Electrons at fillings 2/9, 4/11 and 3/5 of the n = 1 Landau level, with Rytova–Keldysh screening

Spin-polarized electrons on the infinite plane are confined to the n = 1 Landau level, with ν particles per flux quantum. Lengths are in magnetic lengths ℓ, and energies in e²/ℓ. The sheet is polarizable, with screening length 1.5. The pair potential is v(r) = ∫₀^∞ exp(−z) dz/√(r² + 2.25z²), with transform v̂(k) = 2π/(k(1 + 1.5k)). The level's form factor is F = 1 − (1/2)x, with x = k². We bound ε, the least interaction energy per particle less the uniform mean field, in this projected model.

Bounds are rounded outwards: lower ones and their terms down, and upper ones (the trial states' energies) up. Gaps and percentages come from the printed numbers.

The guiding centres Rⱼ have a structure factor s = ⟨|Σⱼ exp(ik·Rⱼ)|²⟩/N ≥ 0, averaged over angles and without the mean density's peak. Write x = k² and [f] = ∫s f exp(−x/2) dx. A particle has on average aₘ = 2ν − 2(−1)ᵐ + [Lₘ] ≥ 0 partners of relative angular momentum m, with Laguerre's Lₘ(x). The statistics make aₘ = 0 for even m. Pairs of holes can't be negative in number either, so aₘ ≥ 8 − 4/ν for odd m. With U = (1 − (1/2)x)² v̂/(4π), ε = ε₀ + [U]/2, where ε₀ = −½∫U exp(−x/2) dx = −0.24976, rounded down. Since s ≥ 0, any W ≤ U has [W] ≤ [U]. A certificate is a W whose moment the constraints bound from below. Interval arithmetic proves each inequality for all x > 0.

Those are the pair constraints. For three-fermion operators O, ⟨O†O + OO†⟩ ≥ 0 gives matrix conditions on the same unknowns. T2 is for a pair with odd m and a hole with angular momentum j about it, up to some m + j. Its diagonal is aₘ/4 + [ψ] ≥ 1, where ψ = 2(i!/(i + l)!) xˡ Lᵢ⁽ˡ⁾(x)² exp(−x/2), i = min(m, j) and l = |m − j|. T1 is for three particles, up to some total angular momentum, and starts with 3a₁ + a₃ ≥ 16 − 16/(3ν).

ν = 2/9.
W = 0.038L₀ + 0.011L₁ + 0.025L₂ + 0.007L₃ = 0.081 − 0.082x + 0.046x²/2 − 0.007x³/6 ≤ U

x | 0.5 | 1 | 1.9 | 4 | 7.7 | 10 | 15
U | 0.1930 | 0.0500 | 0.0003 | 0.0625 | 0.2835 | 0.4405 | 0.8010
W | 0.0456 | 0.0208 | 0.0002 | 0.0463 | 0.2806 | 0.3943 | 0.0885

So [W] = 0.09 − 0.162ν + 0.011a₁ + 0.007a₃, and ε ≥ −0.24976 + 0.02700 = −0.22276.

ν = 4/11. Use T2 for m = 1 and j = 2, with ψ = x(2 − x)² exp(−x/2). The optimum with pair constraints alone violates it, with a₁/4 + [ψ] = 0.742.
W = 0.019L₀ + 0.0033425L₁ + 0.01516L₂ + 0.00172L₃ + 0.01337ψ = 0.0392225 − 0.0388225x + 0.02032x²/2 − 0.00172x³/6 + 0.01337ψ ≤ U

x | 0.5 | 1 | 1.9 | 4 | 6.9 | 13.1
U | 0.1930 | 0.0500 | 0.0003 | 0.0625 | 0.2313 | 0.6619
W | 0.0340 | 0.0184 | 0.0003 | 0.0571 | 0.2312 | 0.6606

So [W] = 0.071565 − 0.078445ν + 0.00172a₃ + 0.01337(a₁/4 + [ψ] − 1), and ε ≥ −0.24976 + 0.02151 = −0.22825.

ν = 3/5. Use T2 for m = 1 and j = 2, with ψ = x(2 − x)² exp(−x/2). The optimum with pair constraints alone violates it, with a₁/4 + [ψ] = 0.806.
W = 0.0197L₀ + 0.004075L₁ + 0.0152L₂ + 0.0017L₃ + 0.0139ψ = 0.040675 − 0.039575x + 0.0203x²/2 − 0.0017x³/6 + 0.0139ψ ≤ U

x | 0.5 | 1 | 1.9 | 4 | 6.8 | 10 | 13.4
U | 0.1930 | 0.0500 | 0.0003 | 0.0625 | 0.2249 | 0.4405 | 0.6837
W | 0.0356 | 0.0194 | 0.0003 | 0.0567 | 0.2245 | 0.4365 | 0.6810

So [W] ≥ 0.02676 + 0.0015(a₃ − 4/3) + 0.0139(a₁/4 + [ψ] − 1) + 0.0002(3a₁ + a₃ − 64/9), and ε ≥ −0.24976 + 0.01338 = −0.23638.

Upper bounds come from Hartree–Fock states. Uniform occupation gives νε₀, and each density wave adds its direct energy less its exchange.

State | ν = 2/9 | ν = 4/11 | ν = 3/5
uniform occupation | −0.0555 | −0.0908 | −0.1498
stripes | −0.1814 (period 5.5) | −0.2009 (period 5.2) | −0.2196 (period 5.1)
triangular Wigner crystal | −0.2029 | −0.2080 | −0.2225 (of holes)
triangular crystal of 2-particle bubbles | −0.1799 | −0.2083 | −0.2241 (of holes)
triangular crystal of 3-particle bubbles | – | −0.1949 | −0.2179 (of holes)

Optimized lower bounds follow, first from the pair constraints up to a given m, and last with one group of them left out.

Constraints | ν = 2/9 | ν = 4/11 | ν = 3/5 | Time
s ≥ 0 alone | −0.2498 | −0.2498 | −0.2498 | –
m ≤ 1 | −0.2498 | −0.2498 | −0.2498 | 0.04 s
m ≤ 3 | −0.2225 | −0.2299 | −0.2376 | 0.05 s
m ≤ 5 | −0.2184 | −0.2297 | −0.2375 | 0.08 s
m ≤ 7 | −0.2181 | −0.2294 | −0.2374 | 0.08 s
m ≤ 11 | −0.2180 | −0.2293 | −0.2373 | 0.1 s
m ≤ 15 | −0.2178 | −0.2293 | −0.2373 | 0.1 s
m ≤ 19 | −0.2177 | −0.2293 | −0.2373 | 0.2 s
pairs and T1 to 15 | −0.2177 | −0.2291 | −0.2366 | 0.4 s
pairs and T2 to 4 | −0.2177 | −0.2282 | −0.2363 | 0.2 s
pairs and T2 to 10 | −0.2172 | −0.2252 | −0.2344 | 0.7 s
pairs and T1 to 15 and T2 to 16 | −0.2155 | −0.2232 | −0.2331 | 1.6 s
m ≤ 19 without the statistics' zeros | −0.2179 | −0.2294 | −0.2374 | –
m ≤ 19 without aₘ ≥ 0 | −0.2280 | −0.2320 | −0.2373 | –
m ≤ 19 without hole pairs | – | – | −0.2385 | –

With gaps relative to the best trial state's gain over uniform occupation:
At ν = 2/9, −0.2155 ≤ ε ≤ −0.2029 (8.5%); T1 and T2 close 15% of the gap that pairs leave.
At ν = 4/11, −0.2232 ≤ ε ≤ −0.2083 (13%); T1 and T2 close 29% of the gap that pairs leave.
At ν = 3/5, −0.2331 ≤ ε ≤ −0.2241 (12%); T1 and T2 close 32% of the gap that pairs leave.

The first amplitudes at the relaxations' optima are uncertified, and 0 means under 0.0005.

m | 1 | 3 | 5 | 7
pseudopotential Vₘ | 0.333 | 0.263 | 0.210 | 0.180
ν = 2/9: aₘ with pair constraints | 0 | 0 | 0 | 3.39
with T1 and T2 | 0 | 0 | 1.17 | 0.85
in the best trial state | 0.03 | 0.31 | 1.03 | 1.64
ν = 4/11: aₘ with pair constraints | 0.37 | 0 | 4.94 | 1.85
with T1 and T2 | 0.72 | 0.29 | 2.82 | 1.54
in the best trial state | 1.07 | 0.58 | 1.37 | 1.85
ν = 3/5: aₘ with pair constraints | 1.77 | 1.33 | 4.69 | 2.66
with T1 and T2 | 1.94 | 1.67 | 3.25 | 2.45
in the best trial state | 2.09 | 1.91 | 2.45 | 2.71